A moment hierarchy for spins 1 on an 11-site fragment of the kagome lattice

All 11 sites have spin s = 1. H = Σ J Sᵢ·Sⱼ over 14 bonds:
J = 1 on 1–2, 1–3, 2–3, 3–5, 4–5, 4–6, 5–6, 6–7, 6–8, 7–8, 8–9, 9–10, 9–11, 10–11
It has 177,147 states and 8 site symmetries. Enclose its ground-state energy E₀.

Bounds are rounded outwards (lower ones down, upper ones up). Gaps and percentages come from the printed bounds.

Luttinger–Tisza. As a matrix, J + diag(μ) ⪰ 0 for μ = 1 on {1,2,4,7,10,11} and 2 on {3,5,6,8,9}. Then H + ½Σ μSᵢ² is a sum of squares, and E₀ ≥ −½Σ μ s(s+1) = −½(6×1×2 + 5×2×2) ≥ −16.000. With s² instead, unentangled states have ⟨H⟩ ≥ −8.000.

Or split H into solvable pieces and their symmetry images, and add up the minima. S(A) sums the spins on the sites A:
  0.5 S(1,2,3)² ≥ 0; likewise S(9,10,11)²
  0.5 S(4,5,6)² ≥ 0; likewise S(6,7,8)²
  S₃·S₅ ≥ −1×(1 + 1) = −2; likewise S₈·S₉
Subtract the squares' s(s+1) terms, 6×2 = 12. So E₀ ≥ −2×2 − 12 = −16.

From above, couple spins of sizes a and b to c (a ⊗ b → c), step by step. In a coupled state Sᵢ acts as gᵢS(A) (projection theorem), with g = 1 at first. Joining A to B adds the energy K times the product S(A)·S(B), where K = Σ J gᵢgⱼ over the bonds between them:
  Align S(7,9) to 2: g = 1/2.
  S₁₀ with S₁₁, 1 ⊗ 1 → 1: product (2 − 2 − 2)/2 = −1, K = 1, energy −1; g scales by 1/2 and 1/2.
  S₁ with S₂, 1 ⊗ 1 → 1: product (2 − 2 − 2)/2 = −1, K = 1, energy −1; g scales by 1/2 and 1/2.
  S(1,2) with S₅, 1 ⊗ 1 → 2: product (6 − 2 − 2)/2 = 1, K = 0, energy 0; g scales by 1/2 and 1/2.
  S(1,2,5) with S₃, 2 ⊗ 1 → 1: product (2 − 6 − 2)/2 = −3, K = 2×1×(1/4) + 1×(1/2) = 1, energy −3; g scales by (6 − 3)/2 = 3/2 and −1/2.
  S₄ with S₆, 1 ⊗ 1 → 1: product (2 − 2 − 2)/2 = −1, K = 1, energy −1; g scales by 1/2 and 1/2.
  S₈ with S(10,11), 1 ⊗ 1 → 2: product (6 − 2 − 2)/2 = 1, K = 0, energy 0; g scales by 1/2 and 1/2.
  S(1,2,3,5) with S(4,6), 1 ⊗ 1 → 0: product (0 − 2 − 2)/2 = −2, K = 2×1×(1/2)×(3/4) = 0.75, energy −1.5.
  S(7,9) with S(8,10,11), 2 ⊗ 2 → 0: product (0 − 6 − 6)/2 = −6, K = 2×1×(1/2)×(1/2) + 2×1×(1/4)×(1/2) = 0.75, energy −4.5.
So E₀ ≤ −3×1 − 3 − 1.5 − 4.5 = −12, with S = 0.

Matrix-product states of spin 1 keeping 10 and 30 multiplets (0.7 s) certify E₀ ≤ −12.523 and −12.523. From below, minimize ⟨H⟩ over moments that obey ⟨O†O⟩ ≥ 0 for O in a growing span of operators, and two commutator conditions that any ground state meets. Quadratics are Sᵢ·Sⱼ, Sᵢ×Sⱼ and the symmetric traceless tensors SᵢᵃSⱼᵇ (also with i = j). Gaps are relative to the best trial energy, −12.523:
  the identity and the 11 spins, which is Luttinger–Tisza with the best μ (21 moments, <0.1 s): E₀ ≥ −16.000, gap 28%
  + quadratics on the 14 bonds (160 moments, <0.1 s): E₀ ≥ −13.158, gap 5.1%
  + quadratics on 26 pairs within distance 2 (303 moments, 0.2 s): E₀ ≥ −13.059, gap 4.3%
  + quadratics on all 55 pairs (442 moments, 0.4 s): E₀ ≥ −12.977, gap 3.6%
  + ⟨[H, Sᵢ·Sⱼ×Sₖ]⟩ = 0 (442 moments, 0.3 s): E₀ ≥ −12.948, gap 3.4%
  + ⟨[O†, [H, O]]⟩ ≥ 0 (442 moments, 1 s): E₀ ≥ −12.899, gap 3.0%
  + Sᵢ(Sⱼ·Sₖ) and Sᵢ·Sⱼ×Sₖ on connected sites (1057 moments, 3 s): E₀ ≥ −12.600, gap 0.61%
So −1.1455 ≤ E₀/11 ≤ −1.1384. Entanglement gains at least −8 + 12.523 = 4.523, and the enclosure's width, 0.077, is 1.7% of that.

The quadratics gain 3.023 in reaching −12.977. That bound falls to −13.074 (3% of the gain lost) without Sᵢ·Sⱼ, falls to −14.507 (51% of the gain lost) without Sᵢ×Sⱼ and falls to −13.025 (2% of the gain lost) without the tensors.

Uncertified mean ⟨Sᵢ·Sⱼ⟩ in the last relaxation (trial state in brackets), for 30 of the 55 pairs:
  distance 1: −1.015 (−1.000) on 2 pairs like 1–2, −0.822 (−0.821) on 4 pairs like 1–3, −1.254 (−1.268) on 2 pairs like 3–5, −1.135 (−1.004) on 2 pairs like 4–5, −0.930 (−0.959) on 2 pairs like 4–6, −0.321 (−0.389) on 2 pairs like 5–6
  distance 2: 0.446 (0.449) on 4 pairs like 1–5
  distance 3: −0.334 (−0.231) on 4 pairs like 1–4
  distance 4: 0.052 (0.095) on 4 pairs like 1–7
  distance 5: −0.0004 (−0.070) on 4 pairs like 1–9
The pieces' gap of 28% arises as the trial state's unrounded correlations give 0.5 S(1,2,3)² ≈ 0.36 against 0, 0.5 S(4,5,6)² ≈ 0.65 against 0 and S₃·S₅ ≈ −1.27 against −2.

With ⟨H⟩ at most the trial energy, quadratics and commutators certify that in any ground state ⟨Sᵢ·Sⱼ⟩, averaged over the 2 pairs like 5–6, is in [−1.043, 0.387], which leaves its sign open. Likewise S(S+1) ≤ 4.8, so the total spin is at most 1.